Anisotropic two-photon Rabi model with a Kerr term: second level of a sector

A doublet (σz = ±1, σ₊ = σ₋† = |↑⟩⟨↓|) couples to an untruncated oscillator a. In units of a's quantum,
H = a†a + 0.1σz + 0.5a†²a² + 0.3(a²σ₊ + a†²σ₋) + 0.4(a†²σ₊ + a²σ₋).
Enclose the second-lowest eigenvalue E among the states that H connects to |0,↓⟩ (no quanta).

Bounds are rounded outwards (lower ones down, upper ones up). Gaps and percentage errors come from the printed numbers.

a²σ₊ annihilates |0,↓⟩, and a†²σ₊ and a†²σ₋ alternately generate |0,↓⟩, |2,↑⟩, |4,↓⟩, |6,↑⟩, |8,↓⟩, …. In this chain d(n) = ⟨n|H|n⟩ and β(n) = ⟨n−1|H|n⟩², counting sites from 0.
|4j,↓⟩: d(2j) = 4j − 0.1 + 0.5(4j)(4j−1) = 8j² + 2j − 0.1, β(2j) = 0.09(4j)(4j−1).
|4j+2,↑⟩: d(2j+1) = (4j+2) + 0.1 + 0.5(4j+2)(4j+1) = 8j² + 10j + 3.1, β(2j+1) = 0.16(4j+2)(4j+1).
Thus d = −0.1, 3.1, 9.9, 21.1, 35.9, 55.1, 77.9, 105.1, … and β = 0, 0.32, 1.08, 4.8, 5.04, 14.4, 11.88, 29.12, ….

For any weight q > 0, a link can lower the energy by at most qψ(n)² + (β/q)ψ(n−1)², by a completed square. So H ≥ diag R, with R(n) = d(n) − q(n) − β(n+1)/q(n+1) and q(0) = 0. For the tail, q(2j) = 1.6(4j) and q(2j+1) = 2.5(4j+2) give
R(2j) = 8j² + 2j − 0.1 − 1.6(4j) − 0.064(4j+1) = 8j² − 4.656j − 0.164,
R(2j+1) = 8j² + 10j + 3.1 − 2.5(4j+2) − 0.05625(4j+3) = 8j² − 0.225j − 2.06875.
Beyond site 4, R(n) ≥ R(5) = 29.48125 ≥ x = 3.037, so there the pivots of H − x, eliminated inwards by p(n) = d(n) − x − β(n+1)/p(n+1), are at least q(n). From q(5) = 25, rounding down:
p(4): 32.863 − 14.4/25 → 32.287
p(3): 18.063 − 5.04/32.287 → 17.906
p(2): 6.863 − 4.8/17.906 → 6.594
p(1): 0.063 − 1.08/6.594 → −0.101
p(0): −3.137 + 0.32/0.101 → 0.031
With one negative pivot, Sylvester's law of inertia allows at most one level below x, so E ≥ 3.037.

Cutting the chain after site 4 can only raise each level (Ritz). At x = 3.039, rounding up:
p(4): 32.861 → 32.861
p(3): 18.061 − 5.04/32.861 → 17.908
p(2): 6.861 − 4.8/17.908 → 6.593
p(1): 0.061 − 1.08/6.593 → −0.102
p(0): −3.139 + 0.32/0.102 → −0.001
Two are negative, so E < 3.039.

Likewise, with more digits and enough sites to converge, for levels 1 to 3:
level | uncoupled | lower | upper
1 | −0.1 | −0.2003 | −0.2002
2 | 3.1 | 3.0381 | 3.0382
3 | 9.9 | 9.6399 | 9.6400
Levels 1 and 2 stay at least 3.23 apart.

Levels 1 to 3 have the mean spacing D ≈ 4.92. Each row is a separate certificate, whose pivots keep more digits than the worked ones.
last site kept | lower (pivots) | upper (chain cut there) | gap/D | time
1 | 3.03 | 3.20 | 0.035 | 3 ms
2 | 3.0369 | 3.0443 | 0.0015 | 3 ms
3 | 3.03809 | 3.03824 | 3.0e-5 | 4 ms
4 | 3.03817852 | 3.03817949 | 2.0e-7 | 3 ms
5 | 3.0381790251 | 3.0381790308 | 1.2e-9 | 5 ms

The uncertified eigenvector's largest weights are 94.5% on |2,↑⟩, 3.1% on |0,↓⟩ and 2.3% on |4,↓⟩, with ⟨a†a⟩ ≈ 1.99 and ⟨σz⟩ ≈ 0.892. Second-order perturbation theory about site 1 gives 3.1 + 0.32/3.2 − 1.08/6.8 ≈ 3.0412, which is too high by 0.061% of D.